Is there a gap in a dipole-conserving chain of thin-torus type?

Each site of an infinite chain has the states |0⟩, |1⟩, and H = Σhᵢ, where hᵢ acts on 4 consecutive sites as P₁ + (1/4)P₂, with orthogonal projectors on
P₁: 3|0110⟩ − 2|1001⟩
P₂: the span of |0000⟩, |0001⟩, |0111⟩, |1000⟩, |1110⟩, |1111⟩
Bound Δ, the infimum of the positive spectrum over all finite defects and domain walls between zero-energy states.

All bounds are rounded outwards (lower ones down, upper ones up).

The moves conserve the count N(1). Up to period 3, the repeating pattern on which no term acts is 01.

Upper bounds. H maps a finite defect in such patterns only to other shapes and positions of it, and any positive level among these is at least Δ (z is the Bloch phase per step, tried at ±1). A search of hundreds of defects for low levels gave these examples:
- …0101 11011000 0101… and …0101 11100100 0101… form a closed class, which stays in place. On it 52H = [[101,−24], [−24,81]]. Here the lowest level is 5/4.
- …0101 1 1010… cannot move. On it H = 1/2.
- …0101 10 0101… only hops, in steps of 2. On it 13H = 13 − 6z − 6z⁻¹. At z = 1 this is 1/13.
- …1010 0101010 0101… reaches more than 1000 shapes. Keeping 3, 10, 40, 200, 1000 of them, always adding the narrowest neighbour (widths up to 9, 11, 13, 19, 29), and minimizing ⟨H²⟩/⟨H⟩, which ignores zero modes, gives Δ ≤ 0.734, 0.494, 0.257, 0.0767, 0.0591.

On 5 sites, h₁+h₂ splits the strings on which it acts into connected classes:
00000 (and 7 more with this spectrum): 1/2
00010 (and 7 more with this spectrum): 1/4
00110 01001 (and 3 more with this spectrum): [[9,−6], [−6,4]]/13, eigenvalues 0, 1

On 7 sites, h₁+h₂+h₃+h₄ has these lowest classes:
0000100 (and 25 more with this spectrum): 1/2
0000110 0001001 (and 1 more with this spectrum): [[62,−24], [−24,29]]/52, characteristic polynomial 104x² − 182x + 47, eigenvalues 0.315, 1.44
0001010 (and 7 more with this spectrum): 1/4
0001100 0010010 (and 3 more with this spectrum): [[49,−24], [−24,16]]/52, characteristic polynomial 52x² − 65x + 4, eigenvalues 0.0649, 1.19
0011011 0100111 (and 3 more with this spectrum): [[36,−24], [−24,29]]/52, characteristic polynomial 52x² − 65x + 9, eigenvalues 0.159, 1.09
0110001 1000110 1001001: [[31,0,−12], [0,31,−12], [−12,−12,16]]/26, characteristic polynomial (26x − 31)(26x² − 47x + 8), eigenvalues (47 − 9√17)/52, 31/26, (47 + 9√17)/52
0110110 0111001 1001110: [[36,−12,−12], [−12,21,0], [−12,0,21]]/26, characteristic polynomial (26x − 21)(26x² − 57x + 18), eigenvalues (57 − 9√17)/52, 21/26, (57 + 9√17)/52
0110111 1001111 (and 1 more with this spectrum): [[49,−24], [−24,42]]/52, characteristic polynomial 104x² − 182x + 57, eigenvalues 0.409, 1.34

Lower bounds. Let εₘ be the least nonzero level of m consecutive terms with open ends. Terms more than 3 apart commute, so their products are ≥ 0, and ‖h‖ ≤ 1. Squaring the block and adding its translates, as Knabe did, then gives Δ ≥ (mεₘ − 3²)/(m − 3), which no length below makes positive. A semidefinite program also looks for a γ for which H² − γH splits into positive m-term pieces and positive distant products, so Δ ≥ γ.
m | largest matrix | εₘ ≥ | in the class of | unknowns in the program | γ | seconds
4 | 3 | 0.0649 | 0001100 | 56 | fails (≈ −0.24) | 0.05
5 | 6 | 0.0222 | 00011010 | 138 | fails (≈ −0.12) | 0.08
6 | 6 | 0.0222 | 000110100 | 329 | fails (≈ −0.092) | 0.2
7 | 10 | 0.00862 | 0001101010 | 770 | fails (≈ −0.058) | 0.5
8 | 10 | 0.00862 | 00011010100 | 1776 | fails (≈ −0.043) | 3
9 | 20 | 0.00356 | 000110101010 | 4098 | fails (≈ −0.029) | 15

So Δ ≤ 0.0591, and none of these lower bounds is positive.